At which order in the interaction does each density-matrix bound fail? HOSi⁻ with O–H at 1.2 Å, (8e, 7o)

The model geometry is Cs, with these bond lengths in Å: Si–O 1.77; O–H 0.96. Angle: H–O–Si 104°. From there O–H is set to 1.2 Å, the pieces moving rigidly. H is the Coulomb Hamiltonian of 8 electrons in the 7 active orbitals of a ¹A′ CASSCF/def2-SVP solution, with 8 inner orbitals (6 a′, 2 a″) kept full. The orbitals listed are the canonical Hartree–Fock orbitals of this H. This finite model is defined by its integrals in double precision, and its lower bounds say nothing about the continuum.

Orbitals (Cs labels; main atomic weights):
1 (a′): σ(Si–O); O 2p 65%, Si 3s 16%
2 (a′): σ(O–H); O 2p 61%, H 1s 28%
3 (a′): σ*(Si–O); Si 3s 65%, Si 3p 20%
4 (a′): Si 3p
5 (a″): Si 3pπ
6 (a′): σ*(O–H); H 1s 57%, O 2p 33%
7 (a′): σ*(Si–O); Si 3p 46%, O 2p 11%, non-valence 31%

The determinant Φ with occupations |2222000⟩ lies at −364.0825 hartree. E is H's lowest singlet eigenvalue, in millihartree (mEh) from there, and −E will be called the correlation energy. Now let F be Φ's Fock operator and H(λ) = F + λ(H − F), with integrals again in double precision. E(λ) is its lowest singlet eigenvalue minus ⟨Φ|H(λ)|Φ⟩. How do the lower bounds on E(λ)/λ² depend on λ?

Energy bounds are rounded outwards (lower ones down, upper ones up). The gaps and percentages that follow come from the printed numbers.

⟨H⟩ is linear in the one- and two-electron density matrices (the moments), so its minimum under conditions that every state obeys is a lower bound, here certified in interval arithmetic. The minimizing moments are called the optimum. With annihilators a, occupations n = a†a and their total N, ⟨B†B⟩ ≥ 0 for any linear combination B of monomials aa (D), a†a† (Q) or a†a (G). For aaa (T1) or a†aa (T2), the three-electron terms cancel in ⟨B†B + BB†⟩ ≥ 0. The moments are spin-invariant, and obey the sum rules ⟨X(N − 8)⟩ = ⟨XS_z⟩ = 0 for X = 1 or a†a.

The orbital energies are −516, −383, −179, 42, 395, 636, 1002 mEh. As λ → 0, E/λ² tends to the MP2 energy. In it, moving electrons i,j → a,b gives −c(x² + y² − xy)/Δ, with the repulsion integrals x = (i,a|j,b) and y = (i,b|j,a), the rise Δ in orbital energies, and c = 1, 2 or 4 orderings of the indices. The largest terms are:
2,2 → 6,6: (2,6|2,6) = 171, so −171²/2038 = −14.3
1,2 → 6,7: (1,6|2,7) = −1 and (1,7|2,6) = 79, so −4×(1² + 79² + 1×79)/2537 = −10.0
1,1 → 7,7: (1,7|1,7) = 134, so −134²/3036 = −5.9
3,3 → 5,5: (3,5|3,5) = 73, so −73²/1148 = −4.6
2,3 → 6,7: (2,6|3,7) = −50 and (2,7|3,6) = −6, so −4×(50² + 6² − 50×6)/2200 = −4.1
1,2 → 6,6: (1,6|2,6) = −64, so −2×64²/2171 = −3.8
1,3 → 7,7: (1,7|3,7) = −56, so −2×56²/2699 = −2.3
From unrounded integrals, all terms add up to −58.34 (uncertified).

Bounds on E/λ², from above by the numerically exact full-CI state Ψ, with each gap as a share of that correlation energy. Pauli caps each spin orbital at one electron, and – was not solved. At λ = 2, the lowest state is no longer one that resembles Φ.
λ | weight of Φ | upper | D+Pauli | DQ | DG | DQG | DQG+T1 | DQG+T1+T2
1/32 | 0.99997 | −58.805 | −90402 (153632%) | −213.7 (263%) | −62.09 (5.6%) | −59.860 (1.8%) | −59.089 (0.48%) | –
1/16 | 0.99988 | −59.280 | −45522 (76691%) | −213.0 (259%) | −62.62 (5.6%) | −60.359 (1.8%) | −59.561 (0.47%) | –
1/8 | 0.9995 | −60.2599 | −23087 (38212%) | −211.5 (251%) | −63.72 (5.7%) | −61.396 (1.9%) | −60.540 (0.46%) | −60.2602 (0.00050%)
1/4 | 0.9979 | −62.3488 | −11881 (18956%) | −208.6 (235%) | −66.11 (6.0%) | −63.636 (2.1%) | −62.652 (0.49%) | −62.3506 (0.0029%)
1/2 | 0.9897 | −67.1652 | −6296 (9274%) | −203.6 (203%) | −71.90 (7.0%) | −68.918 (2.6%) | −67.618 (0.67%) | −67.1786 (0.020%)
1 | 0.931 | −81.1149 | −3517 (4236%) | −307 (278%) | −91.51 (13%) | −84.85 (4.6%) | −82.384 (1.6%) | −81.2652 (0.19%)
2 | 0.011 | −188.66 | −2119 (1023%) | −776 (311%) | −230.4 (22%) | −205.61 (9.0%) | −196.52 (4.2%) | −191.43 (1.5%)
−1/2 | 0.9944 | −51.9205 | −9415 (18033%) | −233.3 (349%) | −54.84 (5.6%) | −52.974 (2.0%) | −52.439 (1.0%) | −51.9236 (0.0060%)
−1 | 0.982 | −46.9084 | −5395 (11401%) | −328 (599%) | −50.02 (6.6%) | −48.357 (3.1%) | −47.793 (1.9%) | −46.9276 (0.041%)
seconds at λ = 1 | – | – | 0.1 | 0.1 | 0.3 | 0.3 | 0.8 | 3.5

If a gap in E goes as λᵖ, then doubling λ multiplies the gap in E/λ² by 2ᵖ⁻².
conditions | λ | p
D+Pauli | 1/32 to 1/16 | 2 + log₂(45462.72/90343.195) = 1.0
DQ | 1/32 to 1/16 | 2 + log₂(153.72/154.895) = 2.0
DG | 1/32 to 1/16 | 2 + log₂(3.34/3.285) = 2.0
DQG | 1/32 to 1/16 | 2 + log₂(1.079/1.055) = 2.0
DQG+T1 | 1/32 to 1/16 | 2 + log₂(0.281/0.284) = 2.0
DQG+T1+T2 | 1/4 to 1/2 | 2 + log₂(0.0134/0.0018) = 4.9
To judge by these couplings: D+Pauli fails already at first order; DQ, DG, DQG and DQG+T1 get the second-order (MP2) term wrong; DQG+T1+T2 has an error that falls much faster than λ².

An eigenvalue is the least value of a condition's mean square over B with coefficients of norm 1. These are uncertified, like the moments below (– if above −10⁻⁵).
λ | 1/8 | 1/4 | 1/2 | 1 | 2 | −1/2 | −1
G at the DQ optimum | −0.0073 | −0.028 | −0.099 | −1.2 | −2.0 | −0.12 | −0.61
T1 at the DQG optimum | −0.00002 | −0.00010 | −0.00048 | −0.0034 | −0.076 | −0.00036 | −0.0013
T2 at the DQG optimum | −0.00004 | −0.00017 | −0.00098 | −0.013 | −0.11 | −0.00046 | −0.0024

At λ = 1/4, the DQ optimum violates G, for example on orbital 5 [Si 3pπ]. For B = a†₅↑a₅↓, B†B = (1−n₅↑)n₅↓ = n₅↓ − n₅↑n₅↓ has the rounded mean 0.000 in Ψ, but −0.002 in that optimum.

At λ = 1/4, the DQG optimum violates T1, for example on orbitals 3 [σ*(Si–O)], 4 [Si 3p], 5 [Si 3pπ] and 7 [σ*(Si–O)]. Take B₁ = a₇↑a₅↓a₄↑ and B₂ = a₇↑a₅↓a₃↑ (braces are anticommutators).
rounded mean of | Ψ | DQG
{B₁†, B₁} = n₄↑n₅↓n₇↑ + (1−n₄↑)(1−n₅↓)(1−n₇↑) = 1 − n₄↑ − n₅↓ − n₇↑ + n₄↑n₅↓ + n₄↑n₇↑ + n₅↓n₇↑ | 0.000047 | 0.000062
{B₂†, B₂} = n₃↑n₅↓n₇↑ + (1−n₃↑)(1−n₅↓)(1−n₇↑) | 0.000018 | −0.000005
{B₁†, B₂} = [n₅↓n₇↑ − (1−n₅↓)(1−n₇↑)]a†₄↑a₃↑ = −(1 − n₅↓ − n₇↑)a†₄↑a₃↑ | 0.000026 | 0.000033
The last column's −0.000005 for B₂ is already impossible, and the cross term makes it worse. For B = B₁ − 2B₂, ⟨B†B + BB†⟩ = 0.000062 − 4×0.000005 − 4×0.000033 = −0.000090, against 0.000015 in Ψ.

At λ = 1/4, the DQG optimum violates T2, for example on orbitals 1 [σ(Si–O)] and 5 [Si 3pπ]. For B = a†₅↓a₅↑a₁↑, {B†, B} = n₁↑n₅↑(1−n₅↓) + (1−n₁↑)(1−n₅↑)n₅↓ = n₅↓ + n₁↑n₅↑ − n₁↑n₅↓ − n₅↑n₅↓ has the rounded mean 0.000000 in Ψ, but −0.000015 in that optimum.

At λ = 2, the DQ optimum violates G, for example on orbitals 2 [σ(O–H)], 6 [σ*(O–H)] and 7 [σ*(Si–O)]. Take B₁ = a†₂↑a₇↓ and B₂ = a†₆↑a₇↓.
rounded mean of | Ψ | DQ
B₁†B₁ = (1−n₂↑)n₇↓ = n₇↓ − n₂↑n₇↓ | 0.038 | 0.110
B₂†B₂ = (1−n₆↑)n₇↓ = n₇↓ − n₆↑n₇↓ | 0.056 | −0.091
B₁†B₂ = −n₇↓a†₆↑a₂↑ | −0.001 | 0.458
The last column's −0.091 for B₂ is already impossible, and the cross term makes it worse. For B = B₁ − B₂, ⟨B†B⟩ = 0.110 − 0.091 − 2×0.458 = −0.897, against 0.096 in Ψ.

At λ = −1, the DG optimum violates Q, for example on orbitals 3 [σ*(Si–O)], 5 [Si 3pπ] and 7 [σ*(Si–O)]. Take B₁ = a†₅↑a†₅↓, B₂ = a†₇↑a†₇↓ and B₃ = a†₃↑a†₃↓.
rounded mean of | Ψ | DG
B₁†B₁ = (1−n₅↑)(1−n₅↓) = 1 − n₅↑ − n₅↓ + n₅↑n₅↓ | 0.9967 | 0.9958
B₂†B₂ = (1−n₇↑)(1−n₇↓) = 1 − n₇↑ − n₇↓ + n₇↑n₇↓ | 0.9913 | 0.9916
B₃†B₃ = (1−n₃↑)(1−n₃↓) = 1 − n₃↑ − n₃↓ + n₃↑n₃↓ | 0.0024 | 0.0027
B₁†B₂ = a₅↓a₅↑a†₇↑a†₇↓ = a†₇↑a†₇↓a₅↓a₅↑ | 0.0010 | 0.0023
B₁†B₃ = a₅↓a₅↑a†₃↑a†₃↓ = a†₃↑a†₃↓a₅↓a₅↑ | 0.0435 | 0.0478
B₂†B₃ = a₇↓a₇↑a†₃↑a†₃↓ = a†₃↑a†₃↓a₇↓a₇↑ | 0.0220 | 0.0335
For B = B₁ + B₂ − 20B₃, the last column gives ⟨B†B⟩ = 0.9958 + 0.9916 + 400×0.0027 + 2×0.0023 − 40×0.0478 − 40×0.0335 = −0.1800, against 0.3300 in Ψ.

The DQ gap is 22 times the DG gap with repulsion (λ = 1), and 90 times it with attraction (λ = −1).